Stretching zero-point energy of 2-methyleneoxetane

Consider the 6 bonds to hydrogen of 2-methyleneoxetane (SMILES C=C1CCO1), leaving out all other motion: 1 is C–H (1.092 Å, a = 1.91 Å⁻¹); 2 is C–H (1.090 Å, a = 1.91 Å⁻¹); 3 and 4 are C–H (1.102 Å, a = 1.96 Å⁻¹); 5 and 6 are C–H (1.100 Å, a = 1.94 Å⁻¹). With Δrᵢ a bond's extension and aᵢ its Morse parameter, let xᵢ = aᵢΔrᵢ ∈ ℝ, pᵢ = −i∂/∂xᵢ and yᵢ = 1 − exp(−xᵢ). Wilson's kinetic matrix and B3LYP/def2-SVP force constants, rounded and without couplings under 0.4%, give symmetric matrices g and f. In cm⁻¹, H = p·gp + y·fy, with

p·gp = 66.1(p₁² + p₂²) + 69.7(p₃² + p₄²) + 68.2(p₅² + p₆²) − 5p₁p₂ − 3.6p₃p₄ − 3.5p₅p₆,
y·fy = 39200y₁² + 39400y₂² + 34200(y₃² + y₄²) + 35500(y₅² + y₆²) + 630y₃y₄ + 500y₅y₆.

Bound its lowest eigenvalue E. All claims are about this model, not about experiment.

Bounds, including any figure marked "at least", are rounded outwards (lower ones down, upper ones up); within lower bounds, ε and d·η/2 are rounded up, and the bonds' energies down. The percentages below come from the printed numbers.

Uncoupled, each bond would be a Morse oscillator with energy √(gᵢᵢfᵢᵢ) − gᵢᵢ/4, in all 1593.1706 + 1597.2718 + 2·1526.5115 + 2·1538.9384 = 9321.3422. Since |2gᵢⱼpᵢpⱼ| ≤ ε(gᵢᵢpᵢ² + gⱼⱼpⱼ²) for ε = |gᵢⱼ|/√(gᵢᵢgⱼⱼ), and likewise for f, paying for the cross terms leaves the shares (0.962, 0.962, 0.974, 0.974, 0.974, 0.974) of the gᵢᵢ and (1, 1, 0.99, 0.99, 0.992, 0.992) of the fᵢᵢ. So E ≥ 1562.91 + 1566.94 + 2·1499.12 + 2·1512.86 = 9153.81, and with one quantum in bond 3 the next level is at least 12050.22.

Completing a square with any vector field F(x) gives p·gp ≥ div F − F·g⁻¹F. Take F = N(y − η) for a matrix N with diagonal d, so that div F = Σdᵢ(1 − yᵢ), and put η = f⁻¹d/2. What remains is a quadratic form, and

E ≥ tr N − d·η/2 whenever f − Nᵀg⁻¹N ⪰ 0.

For N = diag(1578.9, 1583, 1530.8, 1530.8, 1541.2, 1541.2) that matrix has the pivots 1430, 2.30, 557, 6.46, 649, 8.70, and E ≥ 9305.9 − 98.97. The choice N = √(gf) makes the matrix vanish. Its trace is half the sum of the harmonic frequencies 3061.7, 3082.6, 3113.1, 3140.5, 3161.8, 3284.0, which before their rounding is at least 9421.875. It has d = (1609.41, 1613.51, 1543.70, 1543.70, 1555.78, 1555.78) and η = (0.0205, 0.0205, 0.0224, 0.0224, 0.0218, 0.0218), whose unrounded values give d·η/2 ≤ 101.413.

From above, take the product of exp(−bᵢ(1 − mᵢ)xᵢ + bᵢyᵢ), with b = (24.35, 24.41, 22.15, 22.15, 22.82, 22.82) and means ⟨y⟩ = m = (0.0205, 0.0205, 0.0224, 0.0224, 0.0218, 0.0218). Its energy is 4610.15 (kinetic) + 4610.10 (variances) + 101.65 (m·fm). Ritz's method multiplies it by polynomials in y. Each distance below is to the best opposite bound, 9320.474339 or 9320.474340, relative to the anharmonic correction 101.413.

method | bound | distance | time
N diagonal | ≥ 9206.93 | 112% | 30 ms
N on bonds that meet (12 entries) | ≥ 9320.462 | 0.012% | 20 ms
N full (36 entries) | ≥ 9320.462 | 0.012% | 7 ms
degree 0 (1 function) | ≤ 9321.9 | 1.4% | 30 ms
degree 2 (28 functions) | ≤ 9320.496 | 0.021% | 30 ms
degree 4 (210 functions) | ≤ 9320.474363 | 2.4×10⁻⁵% | 50 ms
degree 6 (924 functions) | ≤ 9320.474340 | 9.9×10⁻⁷% | 50 ms

Temple's inequality, with the variance 0.001540 at degree 6 and the next level's bound 12050.22, gives E ≥ 9320.474339. That beats the full N. So 9320.474339 ≤ E ≤ 9320.474340 for 2-methyleneoxetane, and the uncoupled value is too high by at least 0.86.

Forcing some entries of N to zero, and maximizing its trace again, shows what the 5 kinds of pair with the largest |NᵢⱼNⱼᵢ| are worth; the loss is the fall in the lower bound. Couplings are relative to the geometric mean of the diagonal, and the correlation of the y's is the Ritz state's.

pairs | bonds | in g | in f | correlation | loss
(1,2) | C–H, C–H | −0.038 | 0 | −0.019 | 60
(5,6) | C–H, C–H | −0.026 | 0.007 | −0.016 | 28
(3,4) | C–H, C–H | −0.026 | 0.009 | −0.017 | 25
(1,3) (1,4) | C–H, C–H | 0 | 0 | −1×10⁻¹¹ | <0.3
(1,5) (1,6) | C–H, C–H | 0 | 0 | −1×10⁻¹¹ | <0.3

For other masses, recalculate the full N, and the Ritz value at degree 6 with b and m adapted to the new g. A deuteron on bond 1 makes g₁₁ = 35.61 and 8899.552 ≤ E ≤ 8899.564. A deuteron on bond 2 makes g₂₂ = 35.61 and 8898.460 ≤ E ≤ 8898.473. A deuteron on bond 3 makes g₃₃ = 37.6 and 8918.283 ≤ E ≤ 8918.295. A deuteron on bond 5 makes g₅₅ = 36.75 and 8914.312 ≤ E ≤ 8914.324. In this model deuterium therefore prefers bond 2 (C–H), by at least 1.0 cm⁻¹.

Gaps and ratios use the printed bounds unless stated. Intermediate decimals and uncertified values are each rounded from full precision. The final lower bound is from Temple's inequality.